Which excitation classes a density-matrix bound needs: cyclic ozone (O₃), (12e, 9o)

The model geometry is D3h, with these bond lengths in Å: O1–O2, O1–O3, O2–O3 1.40. H is the Coulomb Hamiltonian of 12 electrons in the 9 natural orbitals of a ¹A₁ CASSCF/cc-pVDZ solution, with 6 inner orbitals (4 a₁, 2 b₂) kept full. This finite model is defined by its integrals in double precision, and its lower bounds say nothing about the continuum.

Orbitals (C2v labels; main atomic weights):
1 (b₁): π(O–O); O 2p 99%
2 (a₂): π*(O2–O3); O2/O3 2p 100%
3 (b₁): π*(O1–O2, O1–O3); O1 2p 67%, O2/O3 2p 33%
4 (a₁): σ(O–O); O 2p 97%
5 (a₁): σ(O2–O3); O2/O3 2p 84%, O1 2p 15%
6 (b₂): σ(O1–O2, O1–O3); O1 2p 51%, O2/O3 2p 48%
7 (b₂): σ*(O–O); O 2p 99%
8 (a₁): σ*(O1–O2, O1–O3); O1 2p 44%, O2/O3 2p 40%
9 (b₂): σ*(O2–O3); O2/O3 2p 72%, O2/O3 2s 12%

The determinant Φ with occupations |222222000⟩ lies at −224.2533 hartree. E is H's lowest singlet eigenvalue, in millihartree (mEh) from there, and −E will be called the correlation energy. If operators are sorted by whether each index is filled or empty in Φ, which classes tighten the lower bound?

Energy bounds are rounded outwards (lower ones down, upper ones up). The gaps and percentages that follow come from the printed numbers.

⟨H⟩ is linear in the one- and two-electron density matrices (the moments), so its minimum under conditions that every state obeys is a lower bound, here certified in interval arithmetic. The minimizing moments are called the optimum. With annihilators a, occupations n = a†a and their total N, ⟨B†B⟩ ≥ 0 for any linear combination B of monomials aa (D), a†a† (Q) or a†a (G). For aaa (T1) or a†aa (T2), the three-electron terms cancel in ⟨B†B + BB†⟩ ≥ 0. The moments are spin-invariant, and obey the sum rules ⟨X(N − 12)⟩ = ⟨XS_z⟩ = 0 for X = 1 or a†a.

Full CI (666 ¹A₁ functions) gives a state Ψ with the leading weights |222222000⟩ 0.890, |222211110⟩ 0.013, |222220200⟩ 0.011, |222202200⟩ 0.011, |222121110⟩ 0.011, |222112101⟩ 0.011 and occupations 1.999, 1.996, 1.996, 1.942, 1.919, 1.919, 0.100, 0.065, 0.065. Ψ proves E ≤ −182.98 and is numerically exact, so a lower bound's gap to that is its own slack. DQG gives E ≥ −199.64 in 0.4 s, a gap of 16.66 mEh, or 9.1% of the correlation energy.

Write o for an annihilator on the filled orbitals 1, 2, 3, 4, 5 and 6, and v for one on the empty 7, 8 and 9. The column Φ has ⟨B†B⟩, or ⟨B†B + BB†⟩, in Φ for a monomial B on distinct spin orbitals. Moments are uncertified. Barring one class of monomials from the B of DQG gives:
class | monomials | Φ | E ≥ without it | factor on the gap
oo (D) | C(12,2) = 66 | 1 | −203.5 | ×1.23
ov (D) | 12×6 = 72 | 0 | −200.59 | ×1.06
vv (D) | C(6,2) = 15 | 0 | −203.5 | ×1.23
o†o† (Q) | C(12,2) = 66 | 0 | −215.9 | ×1.98
o†v† (Q) | 12×6 = 72 | 0 | −207.0 | ×1.44
v†v† (Q) | C(6,2) = 15 | 1 | −211.4 | ×1.71
o†o (G) | 12×12 = 144 | 0 | −712 | ×31.8
o†v (G) | 12×6 = 72 | 0 | −964 | ×46.9
v†o (G) | 6×12 = 72 | 1 | −840 | ×39.4
v†v (G) | 6×6 = 36 | 0 | −1195 | ×60.7

Without vv, the optimum violates D, for example on orbitals 5 [σ(O2–O3)], 6 [σ(O1–O2, O1–O3)] and 7 [σ*(O–O)]. Take B₁ = a₅↓a₅↑, B₂ = a₆↓a₆↑ and B₃ = a₇↓a₇↑.
rounded mean of | Ψ | optimum
B₁†B₁ = n₅↑n₅↓ | 0.942 | 0.945
B₂†B₂ = n₆↑n₆↓ | 0.942 | 0.945
B₃†B₃ = n₇↑n₇↓ | 0.025 | 0.024
B₁†B₂ = a†₅↑a†₅↓a₆↓a₆↑ | 0.008 | 0.023
B₁†B₃ = a†₅↑a†₅↓a₇↓a₇↑ | −0.104 | −0.138
B₂†B₃ = a†₆↑a†₆↓a₇↓a₇↑ | −0.104 | −0.138
For B = B₁ + B₂ + 6B₃, the last column gives ⟨B†B⟩ = 0.945 + 0.945 + 36×0.024 + 2×0.023 − 12×0.138 − 12×0.138 = −0.512, against 0.304 in Ψ.

Without o†o†, the optimum violates Q, for example on orbitals 3 [π*(O1–O2, O1–O3)], 5 [σ(O2–O3)] and 7 [σ*(O–O)]. Take B₁ = a†₇↑a†₇↓, B₂ = a†₅↑a†₅↓ and B₃ = a†₃↑a†₃↓.
rounded mean of | Ψ | optimum
B₁†B₁ = (1−n₇↑)(1−n₇↓) = 1 − n₇↑ − n₇↓ + n₇↑n₇↓ | 0.926 | 0.899
B₂†B₂ = (1−n₅↑)(1−n₅↓) = 1 − n₅↑ − n₅↓ + n₅↑n₅↓ | 0.023 | 0.019
B₃†B₃ = (1−n₃↑)(1−n₃↓) = 1 − n₃↑ − n₃↓ + n₃↑n₃↓ | 0.001 | 0.001
B₁†B₂ = a₇↓a₇↑a†₅↑a†₅↓ = a†₅↑a†₅↓a₇↓a₇↑ | −0.104 | −0.128
B₁†B₃ = a₇↓a₇↑a†₃↑a†₃↓ = a†₃↑a†₃↓a₇↓a₇↑ | −0.018 | −0.074
B₂†B₃ = a₅↓a₅↑a†₃↑a†₃↓ = a†₃↑a†₃↓a₅↓a₅↑ | 0.003 | −0.015
For B = B₁ + 3B₂ + 3B₃, the last column gives ⟨B†B⟩ = 0.899 + 9×0.019 + 9×0.001 − 6×0.128 − 6×0.074 − 18×0.015 = −0.403, against 0.464 in Ψ.

Without v†v, the optimum violates G, for example on orbitals 6 [σ(O1–O2, O1–O3)], 7 [σ*(O–O)] and 9 [σ*(O2–O3)]. Take B₁ = a†₇↑a₉↓ and B₂ = a†₆↑a₇↓.
rounded mean of | Ψ | optimum
B₁†B₁ = (1−n₇↑)n₉↓ = n₉↓ − n₇↑n₉↓ | 0.020 | 0.156
B₂†B₂ = (1−n₆↑)n₇↓ = n₇↓ − n₆↑n₇↓ | 0.020 | 0.047
B₁†B₂ = a†₉↓a₇↑a†₆↑a₇↓ = −a†₆↑a†₉↓a₇↓a₇↑ | 0.000 | 0.176
In the last column the cross term's size exceeds the Cauchy–Schwarz limit √(0.156×0.047) = 0.086. For B = B₁ − B₂, ⟨B†B⟩ = 0.156 + 0.047 − 2×0.176 = −0.149, against 0.040 in Ψ.

Now add one three-index class to DQG. An eigenvalue is the least value of a condition's mean square over B with coefficients of norm 1, here at the DQG optimum (– if above −10⁻⁵).
class | monomials | Φ | eigenvalue | E ≥ | gap closed
ooo (T1) | C(12,3) = 220 | 1 | – | −199.64 | 0%
oov (T1) | C(12,2)×6 = 396 | 0 | −0.0080 | −197.98 | 10%
ovv (T1) | 12×C(6,2) = 180 | 0 | −0.0084 | −197.93 | 10%
vvv (T1) | C(6,3) = 20 | 1 | – | −199.64 | 0%
o†oo (T2) | 12×C(12,2) = 792 | 0 | −0.00077 | −199.54 | 0.6%
o†ov (T2) | 12×12×6 = 864 | 0 | −0.0098 | −195.00 | 28%
o†vv (T2) | 12×C(6,2) = 180 | 1 | – | −199.64 | 0%
v†oo (T2) | 6×C(12,2) = 396 | 1 | – | −199.64 | 0%
v†ov (T2) | 6×12×6 = 432 | 0 | −0.0088 | −196.22 | 21%
v†vv (T2) | 6×C(6,2) = 90 | 0 | – | −199.64 | 0%

Within o†ov, the DQG optimum violates T2, for example on orbitals 4 [σ(O–O)], 5 [σ(O2–O3)], 7 [σ*(O–O)] and 9 [σ*(O2–O3)]. Take B₁ = a†₄↓a₉↑a₅↑ and B₂ = a†₄↓a₇↑a₄↑ (braces are anticommutators).
rounded mean of | Ψ | DQG
{B₁†, B₁} = (1−n₄↓)n₅↑n₉↑ + n₄↓(1−n₅↑)(1−n₉↑) = n₄↓ − n₄↓n₅↑ − n₄↓n₉↑ + n₅↑n₉↑ | 0.0292 | 0.0418
{B₂†, B₂} = n₄↑(1−n₄↓)n₇↑ + (1−n₄↑)n₄↓(1−n₇↑) | 0.0217 | 0.0028
{B₁†, B₂} = [(1−n₄↓) + n₄↓]a†₅↑a†₉↑a₇↑a₄↑ = a†₅↑a†₉↑a₇↑a₄↑ | 0.0152 | 0.0156
In the last column the cross term's size exceeds the Cauchy–Schwarz limit √(0.0418×0.0028) = 0.0108. For B = B₁ − 2B₂, ⟨B†B + BB†⟩ = 0.0418 + 4×0.0028 − 4×0.0156 = −0.0094, against 0.0552 in Ψ. Alone, this 2×2 block gives E ≥ −199.55, closing 0.5% of the gap.

Two classes in the same B also bring their cross terms. The best six of the 21 pairs within T1 or T2:
pair | their separate shares | E ≥ | gap closed
o†ov with v†oo | 28% and 0% | −191.98 | 46%
o†oo with v†ov | 0.6% and 21% | −192.63 | 42%
o†ov with v†vv | 28% and 0% | −193.24 | 38%
o†ov with v†ov | 28% and 21% | −193.64 | 36%
o†oo with o†ov | 0.6% and 28% | −194.57 | 30%
o†ov with o†vv | 28% and 0% | −194.98 | 28%

Across o†ov and v†oo, the DQG optimum violates T2, for example on orbitals 4 [σ(O–O)], 5 [σ(O2–O3)], 6 [σ(O1–O2, O1–O3)], 7 [σ*(O–O)], 8 [σ*(O1–O2, O1–O3)] and 9 [σ*(O2–O3)]. Take B₁ = a†₈↓a₆↑a₄↑, B₂ = a†₉↓a₅↑a₄↑ and B₃ = a†₄↓a₇↑a₄↑.
rounded mean of | Ψ | DQG
{B₁†, B₁} = n₄↑n₆↑(1−n₈↓) + (1−n₄↑)(1−n₆↑)n₈↓ = n₈↓ + n₄↑n₆↑ − n₄↑n₈↓ − n₆↑n₈↓ | 0.9236 | 0.9307
{B₂†, B₂} = n₄↑n₅↑(1−n₉↓) + (1−n₄↑)(1−n₅↑)n₉↓ | 0.9236 | 0.9307
{B₃†, B₃} = n₄↑(1−n₄↓)n₇↑ + (1−n₄↑)n₄↓(1−n₇↑) | 0.0217 | 0.0028
{B₁†, B₂} = −[n₄↑ + (1−n₄↑)]a†₆↑a†₉↓a₈↓a₅↑ = −a†₆↑a†₉↓a₈↓a₅↑ | −0.0002 | 0.0053
{B₁†, B₃} = [n₄↑ + (1−n₄↑)]a†₄↓a†₆↑a₈↓a₇↑ = a†₄↓a†₆↑a₈↓a₇↑ | 0.0595 | 0.0470
{B₂†, B₃} = [n₄↑ + (1−n₄↑)]a†₄↓a†₅↑a₉↓a₇↑ = a†₄↓a†₅↑a₉↓a₇↑ | −0.0595 | −0.0470
For B = B₁ − B₂ − 14B₃, the last column gives ⟨B†B + BB†⟩ = 0.9307 + 0.9307 + 196×0.0028 − 2×0.0053 − 28×0.0470 − 28×0.0470 = −0.2324, against 2.7688 in Ψ. Alone, this 3×3 block gives E ≥ −199.60, closing 0.2% of the gap.

Across o†oo and v†ov, the DQG optimum violates T2, for example on orbitals 4 [σ(O–O)], 5 [σ(O2–O3)], 7 [σ*(O–O)] and 9 [σ*(O2–O3)]. Take B₁ = a†₄↓a₅↑a₄↑ and B₂ = a†₇↓a₉↑a₄↑.
rounded mean of | Ψ | DQG
{B₁†, B₁} = n₄↑(1−n₄↓)n₅↑ + (1−n₄↑)n₄↓(1−n₅↑) = n₄↓ − n₄↑n₄↓ + n₄↑n₅↑ − n₄↓n₅↑ | 0.0127 | 0.0072
{B₂†, B₂} = n₄↑(1−n₇↓)n₉↑ + (1−n₄↑)n₇↓(1−n₉↑) | 0.0142 | 0.0002
{B₁†, B₂} = [n₄↑ + (1−n₄↑)]a†₅↑a†₇↓a₉↑a₄↓ = a†₅↑a†₇↓a₉↑a₄↓ | −0.0022 | −0.0048
In the last column the cross term's size exceeds the Cauchy–Schwarz limit √(0.0072×0.0002) = 0.0012. For B = B₁ + 2B₂, ⟨B†B + BB†⟩ = 0.0072 + 4×0.0002 − 4×0.0048 = −0.0112, against 0.0607 in Ψ. Alone, this 2×2 block gives E ≥ −199.61, closing 0.2% of the gap.

From the best pair, classes are added according to the eigenvalue that they expose at the last optimum.
added | eigenvalue | spin-adapted operators | E ≥ | gap over −E | DQG gap closed | seconds
o†ov, v†oo | −0.012 | 477 | −191.98 | 4.9% | 46% | 1.3
v†vv | −0.0071 | 513 | −190.29 | 4.0% | 56% | 1.4
v†ov | −0.0036 | 675 | −188.54 | 3.0% | 67% | 2.8
o†oo | −0.0013 | 981 | −185.77 | 1.5% | 83% | 6.0
o†vv | −0.00023 | 1053 | −185.18 | 1.2% | 87% | 7.2
ooo, oov, ovv, vvv | not calculated | 1377 | −185.18 | 1.2% | 87% | 7.3

With 35% of the operators, o†ov and v†oo bring 53% of what all of T1 and T2 bring.